Weighted clusters for the spin-1/2 XXZ model in a field on the star lattice, J = (1, 1), Δ = 0.5, h = 0.8

Spins 1/2 sit on the infinite star lattice (3.12²). Its 2D cell has six sites (A1 to A6), and A6(0,−1) is A6 shifted by (0,−1) cells. Each cell's nine bonds form two symmetry classes:
class 1, J₁ = 1: A1–A2, A1–A3, A2–A3, A4–A5, A4–A6, A5–A6 (making triangles)
class 2, J₂ = 1: A1–A6(0,−1), A2–A4, A3–A5(−1,0) (making dimers)
H = Σ J (SˣᵢSˣⱼ + SʸᵢSʸⱼ + Δ SᶻᵢSᶻⱼ) − h Σ Sᶻᵢ counts each bond once, with Δ = 0.5, h = 0.8 and ħ = 1. Bound the ground-state energy per site, e.

Bounds are rounded outwards (lower ones down, upper ones up). Gaps and percentages come from the printed numbers.

Let t₁, t₂ be the means of ⟨SˣSˣ + SʸSʸ⟩ over each class, z₁, z₂ those of ⟨SᶻSᶻ⟩ over each class and m that of ⟨Sᶻ⟩ over the sites. Then e = t₁ + 0.5 t₂ + 0.5 z₁ + 0.25 z₂ − 0.8 m. Let each bond take the field (4/15)|J| from each end. One bond splits by its total Sᶻ, with levels −0.625, 0.375, −17/120, 47/120. Term by term, e ≥ −(3/2) × 0.625 = −0.9375.

Any state bounds e from above. These repeat a unit along the given cell vectors, perhaps with commuting or disjoint gates on top, so that interval arithmetic can evaluate them on the infinite lattice.
optimized unit | repeated by | e ≤
six unentangled spins | (1,0) (0,1) | −0.3414
six spins with 9 commuting gates exp(−iθSᶻSᶻ), one a bond, in local axes | (1,0) (0,1) | −0.3965
two 12-site clusters | (2,−2) (1,1) | −0.4070
one 12-site cluster joined by three 4-site gates | (1,0) (1,−2) | −0.4205

For Anderson's cluster bound, spread one cell's total couplings, 6 for t₁, 3 for t₂, 3 for z₁, 1.5 for z₂ and −4.8 for m, over the matching terms in a cluster, to make an operator W. Averaged over its symmetry copies, ⟨W⟩ = 6e in the ground state, so e ≥ λ/6 for its lowest eigenvalue λ. The weights can be tuned, and other terms added with weights that cancel over equivalent places, since neither changes that average. These are six of 39 clusters tried with tuned weights, each the best trade-off of bound and simplicity in its size range, except V, picked as a weaker contrast:
I, A1 with two of its three neighbours and two further sites: A1, A2, A3, A4, A5(−1,0)
II, a class-1 triangle with its three neighbours: A1, A2, A3, A4, A5(−1,0), A6(0,−1)
III, A1 with its three neighbours and four further sites: A1, A6(0,−1), A2, A3, A4(0,−1), A5(0,−1), A4, A5(−1,0)
IV, a class-1 triangle with its three neighbours and six further sites: A1, A2, A3, A4, A5(−1,0), A6(0,−1), A5, A6, A4(−1,0), A4(0,−1), A5(0,−1), A6(−1,0)
V, a dodecagon: A1, A2, A4, A5, A3(1,0), A1(1,0), A6(1,−1), A4(1,−1), A2(1,−1), A3(1,−1), A5(0,−1), A6(0,−1)
VI, a class-1 bond with its three neighbours and nine further sites: A1, A2, A3, A5(−1,0), A4, A6(0,−1), A5, A5(0,−1), A6, A4(0,−1), A3(1,0), A3(1,−1), A1(0,1), A2(0,−1)

The table has certified lower bounds on e, with the number of free weights in brackets. The gap is from a row's best bound to the best trial state's energy, relative to that energy's magnitude, 0.4205.
cluster | sites | bonds by class | equal weights | tuned weights | added pair terms | added three-site terms | gap | seconds
I | 5 | 3+2 | −0.5153 | −0.4664 (4) | −0.4599 (6) | −0.4590 (12) | 9.2% | 0.2
II | 6 | 3+3 | −0.4849 | −0.4538 (1) | none free | none free | 7.9% | 0.2
III | 8 | 6+3 | −0.4940 | −0.4499 (12) | −0.4485 (20) | −0.4429 (68) | 5.3% | 1
IV | 12 | 12+3 | −0.5363 | −0.4458 (6) | −0.4450 (8) | −0.4410 (30) | 4.9% | 8
V | 12 | 6+6 | −0.6506 | none free | none free | none free | 55% | 0.6
VI | 14 | 9+7 | −0.4718 | −0.4430 (21) | −0.4412 (67) | not run | 4.9% | 30
On IV, tuned weights close 78% of the gap from −0.5363, added pair terms 0.69% and added three-site terms 3.5%. The 8 sites of III beat the 12 of V by 0.2077.

Number the sites of IV from 1 to 12. Each row's terms share its weight evenly.
for | terms | equal weight | mean in a ground state of that W | tuned weight
t₁ | 1–2, 1–3, 2–3 | 1.5 | −0.066 | 4.01
t₁ | 4–7, 4–8, 5–9, 5–12, 6–10, 6–11 | 3 | −0.146 | 1.47
t₁ | 7–8, 9–12, 10–11 | 1.5 | 0.037 | 0.52
t₂ | 1–6, 2–4, 3–5 | 3 | −0.436 | 3
z₁ | 1–2, 1–3, 2–3 | 0.75 | 0.006 | 2.35
z₁ | 4–7, 4–8, 5–9, 5–12, 6–10, 6–11 | 1.5 | −0.057 | 0.64
z₁ | 7–8, 9–12, 10–11 | 0.75 | 0.212 | 0.01
z₂ | 1–6, 2–4, 3–5 | 1.5 | −0.204 | 1.5
m | 1, 2, 3 | −1.2 | 0.152 | −2.98
m | 4, 5, 6 | −1.2 | −0.077 | −1.64
m | 7, 8, 9, 10, 11, 12 | −2.4 | 0.463 | −0.18
Equal weights let m be −0.077 on site 4 but 0.463 on the equivalent site 7. Tuning gives these two terms the weights −0.55 and −0.030, and both means become 0.140 in a mixture of the tuned W's lowest states. For total Sᶻ = 0, 1, 2, 3, 4, W's lowest levels are −2.6700, −2.6749, −2.6751, −2.6609, −2.5070, and no other sector goes below the least of them. With these rounded weights, interval Cholesky factorization proves W ≥ −2.6752, so e ≥ −0.4459. The table's −0.4458 comes from a separate certificate, with the weights tuned to seven decimals.

That optimum still tells apart operators that the lattice makes equivalent. Added terms equalize the set below, the best of up to four tried, using one of the two further free weights.
added terms | mean beforehand | weight
Sᶻ₁Sᶻ₄, Sᶻ₁Sᶻ₅, Sᶻ₂Sᶻ₅, Sᶻ₂Sᶻ₆, Sᶻ₃Sᶻ₄, Sᶻ₃Sᶻ₆ | 0.030 | 0.832
Sᶻ₁Sᶻ₁₀, Sᶻ₁Sᶻ₁₁, Sᶻ₂Sᶻ₇, Sᶻ₂Sᶻ₈, Sᶻ₃Sᶻ₉, Sᶻ₃Sᶻ₁₂ | 0.020 | −0.832
The eleven earlier weights are now 3.7, 1.684, 0.616, 3, 2.966, 0.216, −0.182, 1.5, −3.037, −1.742, −0.021. With this rounding, W ≥ −2.6703, so e ≥ −0.4451, a gain of 0.0008. The table's −0.4450 comes from a separate certificate, with all eight free weights tuned to seven decimals.

The best lower bound is the table's entry for IV with added three-site terms, whose certificate isn't printed. So −0.4410 ≤ e ≤ −0.4205, which is 0.0791 to 0.0996 below the unentangled state's −0.3414. Diagonalizing 12 sites with periods (1,0) (1,−2) gives an uncertified −0.4348.
uncertified mean | optimum of cluster IV | best trial state | difference × coefficient in e
t₁ | −0.1360 | −0.1254 | 0.0106
t₂ | −0.3180 | −0.2897 | 0.0142
z₁ | −0.0419 | −0.0307 | 0.0056
z₂ | −0.1087 | −0.0855 | 0.0058
m | 0.1223 | 0.1420 | −0.0158
The last column adds up to 0.0204, which differs from cluster IV's gap of 0.0205 owing to rounding.

Retuning cluster IV, without added terms, at other values of h gives these bounds, beside some of its uncertified means:
h | e ≥ | m
0.2 | −0.4019 | 0.02
0.4 | −0.4091 | 0.05
0.6 | −0.4236 | 0.10
1 | −0.4791 | 0.19
1.2 | −0.5200 | 0.24
1.6 | −0.6326 | 0.36
Used as a trial state at another h, the original ground state has energy e + (−m)(h − 0.8), which can't be below that row's bound. Since e ≤ −0.4205, h = 1.2 gives m ≤ (−0.5200 + 0.4205)/(−0.4) ≤ 0.249 and h = 0.2 gives m ≥ (−0.4019 + 0.4205)/0.6 ≥ 0.031.